Glauber dynamics of the Ising ferromagnet in a field on the breathing kagome lattice

Every site of the breathing kagome lattice (each site has 2 up-triangle bonds and 2 down-triangle bonds) has a spin + or −. A configuration's weight has a factor 2 per up-triangle bond with equal spins, 5/3 per down-triangle bond with equal spins and 2 per +. At rate 1 each site is redrawn given the rest. Bound the generator's least nonzero decay rate Δ, for all large periodic systems whose sides are multiples of 6 cells.

All bounds and ranges are rounded outwards (lower limits down, upper ones up). The percentage width comes from the printed bounds.

Dobrushin's bound. A one-site difference between two coupled copies heals at rate 1. It spreads to a neighbour no faster than its influence, the total variation by which it changes that neighbour's law. So Δ ≥ 1 − Σ influence. Throughout, outside neighbours are treated as independent, even if shared or adjacent, which only adds cases. A site's law, as one neighbour (the partner) changes, with one row for each value of its odds:
other neighbours | odds +:− without the partner | P(+) if the partner is +, − | influence (decimals rounded up)
up-triangle bond:
up-triangle +, down-triangle ++ | 100:9 | 200/209, 50/59 | 0.1095
up-triangle +, down-triangle +− | 4:1 | 8/9, 2/3 | 2/9
up-triangle +, down-triangle −− | 36:25 | 72/97, 18/43 | 1350/4171
up-triangle −, down-triangle ++ | 25:9 | 50/59, 25/43 | 675/2537
up-triangle −, down-triangle +− | 1:1 | 2/3, 1/3 | 1/3
up-triangle −, down-triangle −− | 9:25 | 18/43, 9/59 | 675/2537
down-triangle bond:
up-triangle ++, down-triangle + | 40:3 | 200/209, 8/9 | 128/1881
up-triangle ++, down-triangle − | 24:5 | 8/9, 72/97 | 128/873
up-triangle +−, down-triangle + | 10:3 | 50/59, 2/3 | 32/177
up-triangle +−, down-triangle − | 6:5 | 2/3, 18/43 | 32/129
up-triangle −−, down-triangle + | 5:6 | 25/43, 1/3 | 32/129
up-triangle −−, down-triangle − | 3:10 | 1/3, 9/59 | 32/177
Here 1 − (2·1/3 + 2·32/129) is −7/43, so it fails.

Pairs. Minus the generator is a sum H of projectors hₓ = 1 − (conditional average over site x), which commute unless adjacent, so H² ≥ H + Σ{h,h′} over bonds. Also {h,h′} ≥ −c(h + h′), with c the two sites' maximal correlation given the rest. The largest distinct values:
bond | their odds without each other | joint weights | c²
up-triangle | 1:1, 1:1 | [[2,1], [1,2]] | 3²/(3·3·3·3) = 1/9
down-triangle | 6:5, 6:5 | [[36,18], [18,25]] | 576²/(54·43·54·43) = 1024/16641
So the largest c on each bond equals the largest influence, and this gains nothing on Dobrushin.

The coefficient of h may depend on the other sites, which h leaves alone. An exact check shows {h,h′} + ah + a′h′ ≥ 0 with these a, listed by the site's odds without its partner, for partner +, −:
down-triangle bond: 40:3 → 0.202, 0.016; 24:5 → 0.196, 0.079; 10:3 → 0.261, 0.097; 6:5 → 0.33, 0.167; 5:6 → 0.347, 0.174; 3:10 → 0.293, 0.153
up-triangle bond: 100:9 → 0.28, 0.038; 4:1 → 0.376, 0.107; 36:25 → 0.404, 0.235; 25:9 → 0.405, 0.136; 9:25 → 0.397, 0.329; 1:1 → 0.431, 0.249
Over its bonds, a site's a add up, for example, to 0.016 + 0.196 + 2·0.376 = 0.964 amid up-triangle ++, down-triangle +−; 2·0.079 + 2·0.404 = 0.966 amid up-triangle ++, down-triangle −−; 2·0.261 + 0.038 + 0.405 = 0.965 amid up-triangle +−, down-triangle ++; 0.097 + 0.33 + 0.107 + 0.431 = 0.965 amid up-triangle +−, down-triangle +−; 2·0.167 + 0.235 + 0.397 = 0.966 amid up-triangle +−, down-triangle −−; 2·0.347 + 2·0.136 = 0.966 amid up-triangle −−, down-triangle ++; 0.174 + 0.293 + 2·0.249 = 0.965 amid up-triangle −−, down-triangle +−. The largest possible sum is 0.966, so Δ ≥ 0.034.

Clusters. A semidefinite program shares the products in H² among the bonds and the connected sets of k sites, so that each set's Σb{h,h′} + Σah is ≥ 0 for every boundary. Then Δ ≥ 1 − Σa, summed over the sets that contain a site.
k | shapes | boundary cases | Δ ≥ (each a constant) | Δ ≥ (each a depends on the neighbours) | unknowns in the latter | seconds
2 | 2 | 42 | fails (≈ −0.16) | 0.0369 | 24 | 0.03
3 | 3 | 206 | fails (≈ −0.015) | 0.107 | 87 | 0.3
4 | 4 | 786 | fails (≈ −0.0069) | 0.180 | 168 | 6
Without the positive products of non-neighbours, k = 4 gives 0.110.

Upper bound. Δ ≤ ⟨H²⟩/⟨H⟩ for any test function. Take Σεₓuₓ, with u = 1, −1 on +, − and ε of one sign. With dₓ = hₓuₓ, the ratio is 1 + 2Σ_bonds Re(ε*ε′)⟨dd′⟩/Σ_sites |ε|²⟨d²⟩. Each average lies between its extremes over all boundary conditions of a surrounding patch:
patch | ⟨d²⟩ | ⟨dd′⟩ up-triangle | ⟨dd′⟩ down-triangle | Δ ≤
7 sites (0.01 s) | 0.237 to 0.665 | −0.18 to −0.035 | −0.12 to −0.021 | 0.832
10 sites (0.02 s) | 0.243 to 0.619 | −0.164 to −0.036 | −0.111 to −0.022 | 0.813
14 sites (0.03 s) | 0.252 to 0.484 | −0.126 to −0.038 | −0.0877 to −0.0235 | 0.746
20 sites (0.6 s) | 0.255 to 0.38 | −0.0801 to −0.0401 | −0.0542 to −0.0249 | 0.658
Per cell, the last is 1 + (−6·0.0401 − 6·0.0249)/(3·0.38). So 0.180 ≤ Δ ≤ 0.658, a width of 73% of the upper bound.